Quantum free energy of a crystal with the Heusler structure at T = 1/4

An infinite crystal has lattice vectors (0, 2, 2), (2, 0, 2) and (2, 2, 0), with A of mass 1 at (0, 0, 0), B of mass 4 at (1, 1, 1), (3, 3, 3) and C of mass 6 at (2, 2, 2). Each pair along a unit vector n has energy ½κ(n·(u − u′))² in its displacements, with κ = 2 at distance √3 and κ = 1 at distance 2. With ħ and Boltzmann's constant 1, bound W, the excess of the quantum over the classical free energy per mode.

Bounds are rounded outwards (lower ones down, upper ones up), and the gaps between them come from the printed numbers.

W is the mean of g = T ln(sinh y/y), y = 2√x, over the eigenvalues x = ω² of D, the matrix of force constants with each row divided by the mass of its site. As a sum of T ln(1 + x/ν²) over Matsubara frequencies ν, g(x) has derivatives of alternating sign. Since (a − b)² ≤ 2a² + 2b² for each spring, x is at most twice the highest ω² of one atom with the rest clamped, so x ≤ 44/3.

Site A has eight springs of 2 to mass 4 and six springs of 1 to mass 6, so its own block of D has eigenvalues 22/3, 22/3, 22/3 and it adds to tr D² 3×(22/3)² + 8×1 + 6×1/6 = 511/3.
Each of the two sites B has four springs of 2 to mass 6, four springs of 2 to mass 1 and six springs of 1 to mass 4, so its own block of D has eigenvalues 11/6, 11/6, 11/6 and it adds to tr D² 3×(11/6)² + 4×1/6 + 4×1 + 6×1/16 = 121/8.
Site C has eight springs of 2 to mass 4 and six springs of 1 to mass 1, so its own block of D has eigenvalues 11/9, 11/9, 11/9 and it adds to tr D² 3×(11/9)² + 8×1/6 + 6×1/6 = 184/27.

For k = 0, 1, …, the moments mₖ = ⟨xᵏ⟩ begin 1, 55/18, 22399/1296, 2901565/23328, then about 955.591, 7464.89. The means of (44/3 − x)xᵏ begin 209/18, 35681/1296, 3011771/23328, then about 868.666, 6550.45. These means, and the rules and series below, use the unrounded moments.

A Gauss, Radau or Lobatto rule replaces the spectrum by a few weighted nodes with the same moments up to order K, fixing none, one or both ends of x's range as nodes. The others are the roots of a polynomial that is orthogonal under the weight which vanishes at those ends. The rule integrates a Hermite interpolant of g, whose remainder has one sign, so rules with a node at 0 give lower bounds and the others upper bounds.
K = 1: Lobatto gives (19/24) g(0) + (5/24) g(44/3), so W ≥ 0.256.
   Gauss gives g(55/18), so W ≤ 0.388.
K = 2: Radau gives 0.4598 g(0) + 0.5402 g(5.656), so W ≥ 0.338.
   Radau gives 0.9443 g(2.371) + 0.05566 g(44/3) ≈ 0.297 + 0.069, so W ≤ 0.366.
K = 3: Lobatto gives 0.3914 g(0) + 0.588445 g(4.68935) + 0.020191 g(44/3) ≈ 0 + 0.319506 + 0.024887, so W ≥ 0.3443.
   Gauss, from the roots of 494352x² − 4452320x + 5060337, gives 0.72841 g(1.3342) + 0.2716 g(7.672) ≈ 0.14018 + 0.21284, so W ≤ 0.3531.
K = 4: Radau, from the roots of x² − 9.46777x + 12.8461, gives 0.09341 g(0) + 0.65315 g(1.6414) + 0.253435 g(7.82639) ≈ 0 + 0.150601 + 0.201486, so W ≥ 0.35208.
   Radau, from the roots of x² − 8.8139x + 9.7800, gives 0.71920 g(1.3019) + 0.27942 g(7.5120) + 0.001378 g(44/3) ≈ 0.13545 + 0.21565 + 0.00170, so W ≤ 0.35280.

Gaps are relative to the last row's midpoint, W ≈ 0.352, and K = 9 is skipped.
K | W ≥ | W ≤ | gap/W
5 | 0.35214 | 0.35231 | 0.048%
6 | 0.352268 | 0.352299 | 0.0088%
7 | 0.352276 | 0.352290 | 0.0040%
8 | 0.3522845 | 0.3522880 | 0.00099%
10 | 0.35228552 | 0.35228564 | 3.4×10⁻⁵%
These rules and 12 exact moments took 3 s. The Wigner–Kirkwood series begins with about 0.5093 − 0.3841 + 0.7020 − 1.618 ≈ −0.7908, with growing terms from the second on. Over a range of T, K = 8 gives:
T | W ≥ | W ≤
1 | 0.121913 | 0.121914
1/2 | 0.220744 | 0.220745
1/4 | 0.352284 | 0.352288
1/8 | 0.48625 | 0.48640
1/16 | 0.59451 | 0.59525

The derivatives of √x alternate too, so the K = 10 rules put the zero-point energy per mode at 0.7891 ≤ ⟨ω⟩/2 ≤ 0.7903.